Pairing of 4 active spin-½ fermions in momentum shells of a periodic square: quasi-spin bounds

The model keeps four levels at ε = 0, 1, 2, 4 (in model units), with room for Ω = 1, 4, 4, 4 time-reversed pairs. All 4 spin-½ fermions are paired (seniority 0). With p_j pairs in level j, and S₊ = Σ S_j₊ creating a pair in any state,
H = 2 p₂ + 4 p₃ + 8 p₄ − G S₊S₋, G = 0.5.
Bound the lowest energy E in this sector.

Bounds are rounded outwards (lower ones down, upper ones up), and the terms that go into them to the safe side. Gaps come from the printed numbers, unless stated otherwise.

The levels are quasi-spins 1/2, 2, 2, 2, with S_j₊S_j₋ = p_j(Ω_j − p_j + 1). The Fermi sea p = (1, 1, 0, 0) gives E ≤ 2 − 0.5·(1·1 + 1·4) = −0.5. The total quasi-spin is ≤ 13/2, so its Casimir gives S₊S₋ ≤ 2·12 = 24 and E ≥ 2 − 0.5·24 = −10. The state φ that attains 24 fills each level to 2/13, and has energy (2/13)·56 − 12 ≤ −3.38.

Cauchy–Schwarz. With weights w = 0.16, 0.38, 0.28, 0.18 of sum 1, S₊S₋ ≤ Σ S_j₊S_j₋/w_j, so H ≥ Σ f_j(p_j) with convex f_j:
f₁ = −(0.5/0.16) p(2 − p), increments −3.13
f₂ = 2 p − (0.5/0.38) p(5 − p), increments −3.26, −0.63, 2.00, 4.63
f₃ = 4 p − (0.5/0.28) p(5 − p), increments −3.14, 0.43, 4.00, 7.57
f₄ = 8 p − (0.5/0.18) p(5 − p), increments −3.11, 2.44, 8.00, 13.56
The 2 smallest increments end at −3.14 (next: −3.13) and give p = (0, 1, 1, 0), so E ≥ 0 − 3.264 − 3.143 + 0 ≥ −6.41.

Cooper pairs as bosons. Since p_j ≥ S_j₊S_j₋/Ω_j, Cauchy–Schwarz shows that each pair has at least the energy z, for any z < 0 with G Σ Ω_j/(2ε_j − z) ≤ 1. At z = −3.185 that sum is 0.5·(1/3.185 + 4/5.185 + 4/7.185 + 4/11.185) < 1, so E ≥ 2·(−3.185) ≥ −6.37.

Two-level pieces. Write H as a sum of three pieces, each with one step of the spectrum and a share of G, so that E is at least the sum of their minima. With q pairs above level k, a piece is tridiagonal in q, for two quasi-spins that Perron–Frobenius makes maximal.
k | piece | quasi-spins | q | lowest ≥
1 | 2 q − 0.155 S₊S₋ | 1/2, 6 | 1 to 2 | −0.500
2 | 2 q − 0.18 S₊S₋ | 5/2, 4 | 0 to 2 | −2.632
3 | 4 q − 0.165 S₊S₋ | 9/2, 2 | 0 to 2 | −3.010
Piece 1 has diagonal (−0.015, 0.59) and off-diagonal −0.155·(√22). Shifted by 0.500, its pivots are 0.485, 0.00021 > 0.
Piece 2 has diagonal (−1.44, −0.34, 1.48) and off-diagonal −0.18·(8, √70). Shifted by 2.632, its pivots are 1.19, 0.552, 0.0063 > 0.
Piece 3 has diagonal (−2.64, 1.855, 7.01) and off-diagonal −0.165·(8, √54). Shifted by 3.010, its pivots are 0.370, 0.156, 0.58 > 0.
Summing all three, E ≥ −6.15.

Barta. No off-diagonal element of H is positive, so E is at least the least local energy Hψ/ψ of any ψ > 0. With the amplitude Π x_j^p_j on each placement of the 2 pairs, Hψ/ψ = Σ 2ε_j p_j − G[2 + (Σ p_j/x_j)(Σ (Ω_j − p_j) x_j)]. For x = 1, 0.6327, 0.4559, 0.2924, the five lowest of the 9 fillings p and the highest are
(0, 0, 0, 2): 16 − 0.5·(2 + 6.83995·5.9392) ≥ −5.312
(0, 2, 0, 0): 4 − 0.5·(2 + 3.1611·5.2586) ≥ −5.312
(1, 1, 0, 0): 2 − 0.5·(2 + 2.5806·4.8913) ≥ −5.312
(0, 0, 2, 0): 8 − 0.5·(2 + 4.387·5.6122) ≥ −5.311
(0, 1, 1, 0): 6 − 0.5·(2 + 3.774·5.4354) ≥ −5.257
(1, 0, 0, 1): 8 − 0.5·(2 + 4.42·5.2316) ≥ −4.562
So E ≥ −5.312.

The projected BCS state (S₁₊ + 0.65 S₂₊ + 0.46 S₃₊ + 0.29 S₄₊)²|0⟩/2! has a squared norm of about 6.54, the t² coefficient of (1 + t) (1 + 0.4225 t)⁴ (1 + 0.2116 t)⁴ (1 + 0.0841 t)⁴. It has ⟨p⟩ ≈ 0.439, 0.892, 0.474, 0.195 and, from unrounded values, Σ 2ε_j⟨p_j⟩ ≤ 5.23868 and ⟨S₊S₋⟩ ≥ 20.87505, so E ≤ 5.23868 − 0.5·20.87505 ≤ −5.1988. Barta's least and greatest local energies Hψ/ψ for a converged ψ > 0 (9 components, 10 ms) give −5.2003 ≤ E ≤ −5.2002, with ⟨p⟩ ≈ 0.439, 0.891, 0.478, 0.193. That upper bound is a gain of 4.7002 on the sea, of which this projected state misses 0.030%.

The column G = 0.5 gives the gap from each lower bound above to −5.2002, as a share of that gain. The other two use their own gains, and retuned, unrounded bounds.
method | G = 0.125 | G = 0.5 | G = 2 | time
Casimir | 725% | 102% | 19% | <1 ms
Cauchy–Schwarz | 196% | 26% | 13% | 30 ms
bosons | 36% | 25% | 12% | 70 ms
two-level pieces | 201% | 20% | 0.93% | 10 ms
Barta | 43% | 2.4% | 0.12% | 10 ms